Weighted clusters for the spin-1/2 XXZ model on the simplex-decorated hyperhoneycomb lattice, J = (−0.8, −1, −0.2, −0.3), Δ = −2

Spins 1/2 sit on the infinite hyperhoneycomb lattice with every site replaced by a fully connected group of sites, one for each of its bonds. Its 3D cell has twelve sites (A1 to A8, B1 to B4), and B4(0,0,−1) is B4 shifted by (0,0,−1) cells. Each cell's 18 bonds form four symmetry classes:
class 1, J₁ = −0.8: A1–B1, A2–B2, A3–B1, A4–B3, A5–B3, A6–B4, A7–B2, A8–B4 (making three-site paths)
class 2, J₂ = −1: A1–A3, A2–A7, A4–A5, A6–A8 (making dimers)
class 3, J₃ = −0.2: B1–B3, B2–B4(0,0,−1) (making dimers)
class 4, J₄ = −0.3: A1–A2, A3–A7(0,1,0), A4–A6, A5–A8(−1,0,0) (making dimers)
H = Σ J (SˣᵢSˣⱼ + SʸᵢSʸⱼ + Δ SᶻᵢSᶻⱼ) counts each bond once, with Δ = −2 and ħ = 1. Bound the ground-state energy per site, e.

Bounds are rounded outwards (lower ones down, upper ones up). Gaps and percentages come from the printed numbers.

Let t₁, t₂, t₃, t₄ be the means of ⟨SˣSˣ + SʸSʸ⟩ over each class and z₁, z₂, z₃, z₄ those of ⟨SᶻSᶻ⟩ over each class. Then e = −(8/15)t₁ − (1/3)t₂ − (1/30)t₃ − 0.1 t₄ + (16/15)z₁ + (2/3)z₂ + (1/15)z₃ + 0.2 z₄. One bond splits by its total Sᶻ, with levels −0.8, 0, 0.4 in class 1; −1, 0, 0.5 in class 2; −0.2, 0, 0.1 in class 3; −0.3, 0, 0.15 in class 4. Term by term, e ≥ −(2/3) × 0.8 − (1/3) × 1 − (1/6) × 0.2 − (1/3) × 0.3 = −1.0000.

Any state bounds e from above. These repeat a unit along the given cell vectors, perhaps with commuting or disjoint gates on top, so that interval arithmetic can evaluate them on the infinite lattice.
optimized unit | repeated by | e ≤
twelve unentangled spins | (1,0,0) (0,1,0) (0,0,1) | −0.2660
twelve spins with 18 commuting gates exp(−iθSᶻSᶻ), one a bond, in local axes | (1,0,0) (0,1,0) (0,0,1) | −0.4566
two 12-site clusters | (1,1,0) (1,0,−1) (1,−1,0) | −0.4588
one 12-site cluster joined by three 4-site gates | (1,0,0) (0,1,0) (0,0,1) | −0.4625

For Anderson's cluster bound, spread one cell's total couplings, −6.4 for t₁, −4 for t₂, −0.4 for t₃, −1.2 for t₄, 12.8 for z₁, 8 for z₂, 0.8 for z₃ and 2.4 for z₄, over the matching terms in a cluster, to make an operator W. Averaged over its symmetry copies, ⟨W⟩ = 12e in the ground state, so e ≥ λ/12 for its lowest eigenvalue λ. The weights can be tuned, and other terms added with weights that cancel over equivalent places, since neither changes that average. These are five of 38 clusters tried with tuned weights, each the best trade-off of bound and simplicity in its size range, except IV, picked as a weaker contrast:
I, A1 with its three neighbours and three further sites: A1, A3, B1, A2, B2, A7, B3
II, A1 with its three neighbours and five further sites: A1, A3, B1, A2, B2, A7, B3, A4, A5
III, B1 with its three neighbours and eight further sites: B1, B3, A1, A3, A4, A5, A2, A7(0,1,0), A7, A2(0,1,0), B2, B2(0,1,0)
IV, a triangle with its three neighbours and six further sites: A1, A3, B1, B3, A2, A7(0,1,0), A7, A2(0,1,0), A1(0,1,0), A3(0,−1,0), B1(0,1,0), B1(0,−1,0)
V, B1 with its three neighbours and ten further sites: B1, B3, A1, A3, A4, A5, A2, A7(0,1,0), A7, A2(0,1,0), B2, B2(0,1,0), B4(0,0,−1), B4(0,1,−1)

The table has certified lower bounds on e, with the number of free weights in brackets. The gap is from a row's best bound to the best trial state's energy, relative to that energy's magnitude, 0.4625.
cluster | sites | bonds by class | equal weights | tuned weights | added pair terms | added four-site terms | gap | seconds
I | 7 | 4+2+1+1 | −0.4816 | −0.4755 (8) | −0.4749 (16) | −0.4748 (85) | 2.7% | 0.4
II | 9 | 6+3+1+1 | −0.4858 | −0.4725 (12) | −0.4719 (24) | not run | 2.0% | 0.7
III | 12 | 8+4+1+2 | −0.4781 | −0.4691 (10) | −0.4687 (18) | not run | 1.3% | 4
IV | 12 | 4+3+1+4 | −0.6985 | −0.4775 (6) | −0.4743 (20) | not run | 2.6% | 3
V | 14 | 8+4+3+2 | −0.4768 | −0.4684 (12) | −0.4677 (30) | not run | 1.1% | 23
On V, tuned weights close 59% of the gap from −0.4768 and added pair terms 4.9%. The 9 sites of II beat the 12 of IV by 0.0024.

Number the sites of III from 1 to 12. Each row's terms share its weight evenly.
for | terms | equal weight | mean in a ground state of that W | tuned weight
t₁ | 1–3, 1–4 | −1.6 | 0.264 | −3.75
t₁ | 2–5, 2–6 | −1.6 | 0.262 | −1.45
t₁ | 7–11, 8–12 | −1.6 | 0.275 | −2.2
t₁ | 9–11, 10–12 | −1.6 | 0.353 | 1
t₂ | 3–4 | −1 | 0.317 | −2.69
t₂ | 5–6 | −1 | 0.414 | 0.28
t₂ | 7–9, 8–10 | −2 | 0.333 | −1.59
t₃ | 1–2 | −0.4 | 0.299 | −0.4
t₄ | 3–7, 4–8 | −1.2 | 0.236 | −1.2
z₁ | 1–3, 1–4 | 3.2 | −0.062 | 6.73
z₁ | 2–5, 2–6 | 3.2 | −0.043 | 0.43
z₁ | 7–11, 8–12 | 3.2 | −0.036 | 1.84
z₁ | 9–11, 10–12 | 3.2 | −0.110 | 3.8
z₂ | 3–4 | 2 | −0.115 | 3.95
z₂ | 5–6 | 2 | −0.164 | 1.3
z₂ | 7–9, 8–10 | 4 | −0.103 | 2.75
z₃ | 1–2 | 0.8 | −0.110 | 0.8
z₄ | 3–7, 4–8 | 2.4 | −0.095 | 2.4
Equal weights let z₁ be −0.110 on 9–11 but −0.036 on the equivalent 7–11. Tuning gives these two terms the weights 1.9 and 0.92, and both means become −0.061 in a mixture of the tuned W's lowest states. For total Sᶻ = 0, 1, 2, 3, 4, W's lowest levels are −5.6282, −5.6031, −5.3334, −4.2833, −2.3363, and no other sector goes below the least of them. With these rounded weights, interval Cholesky factorization proves W ≥ −5.6283, so e ≥ −0.4691.

That optimum still tells apart operators that the lattice makes equivalent. Added terms equalize the set below, the best of up to four tried, using one of the eight further free weights.
added terms | mean beforehand | weight
Sᶻ₁Sᶻ₅, Sᶻ₁Sᶻ₆ | −0.005 | 0.84
Sᶻ₂Sᶻ₃, Sᶻ₂Sᶻ₄ | −0.009 | −0.84
The 18 earlier weights are now −5.162, −0.086, −2.142, 0.99, −2.385, 0.017, −1.632, −0.4, −1.2, 4.972, 2.108, 1.908, 3.812, 4.396, 0.897, 2.707, 0.8, 2.4. With this rounding, W ≥ −5.6261, so e ≥ −0.4689, a gain of 0.0002. The table's −0.4687 comes from a separate certificate, with all 18 free weights tuned to seven decimals.

The best lower bound is the table's entry for V with added pair terms, whose certificate isn't printed. So −0.4677 ≤ e ≤ −0.4625, which is 0.1965 to 0.2017 below the unentangled state's −0.2660. Diagonalizing 12 sites with periods (1,0,0) (0,1,0) (0,0,1) gives an uncertified −0.4714, which the lower bound rules out for the infinite lattice.
uncertified mean | optimum of cluster V | best trial state | difference × coefficient in e
t₁ | 0.2957 | 0.2965 | −0.0004
t₂ | 0.3676 | 0.3681 | −0.0002
t₃ | 0.2484 | 0.2074 | 0.0014
t₄ | 0.1585 | 0.1390 | 0.0020
z₁ | −0.0608 | −0.0609 | −0.0001
z₂ | −0.1268 | −0.1265 | 0.0002
z₃ | −0.0702 | −0.0524 | 0.0012
z₄ | −0.0458 | −0.0406 | 0.0010
The last column adds up to 0.0051, which differs from cluster V's gap of 0.0052 owing to rounding.

Retuning cluster III, without added terms, at other values of Δ gives these bounds, beside some of its uncertified means:
Δ | e ≥ | z₁ | z₂ | z₃ | z₄
−3.5 | −0.5963 | −0.05 | −0.16 | −0.12 | −0.07
−3 | −0.5530 | −0.05 | −0.15 | −0.10 | −0.06
−2.5 | −0.5105 | −0.06 | −0.14 | −0.09 | −0.06
−1.5 | −0.4285 | −0.07 | −0.12 | −0.06 | −0.04
−1 | −0.3890 | −0.07 | −0.11 | −0.05 | −0.04
0 | −0.3130 | −0.07 | −0.09 | −0.02 | −0.02
Used as a trial state at another Δ, the original ground state has energy e + (−(8/15)z₁ − (1/3)z₂ − (1/30)z₃ − 0.1 z₄)(Δ + 2), which can't be below that row's bound. Since e ≤ −0.4625, Δ = 0 gives (8/15)z₁ + (1/3)z₂ + (1/30)z₃ + 0.1 z₄ ≤ (−0.3130 + 0.4625)/(−2) ≤ −0.074 and Δ = −3.5 gives (8/15)z₁ + (1/3)z₂ + (1/30)z₃ + 0.1 z₄ ≥ (−0.5963 + 0.4625)/1.5 ≥ −0.090.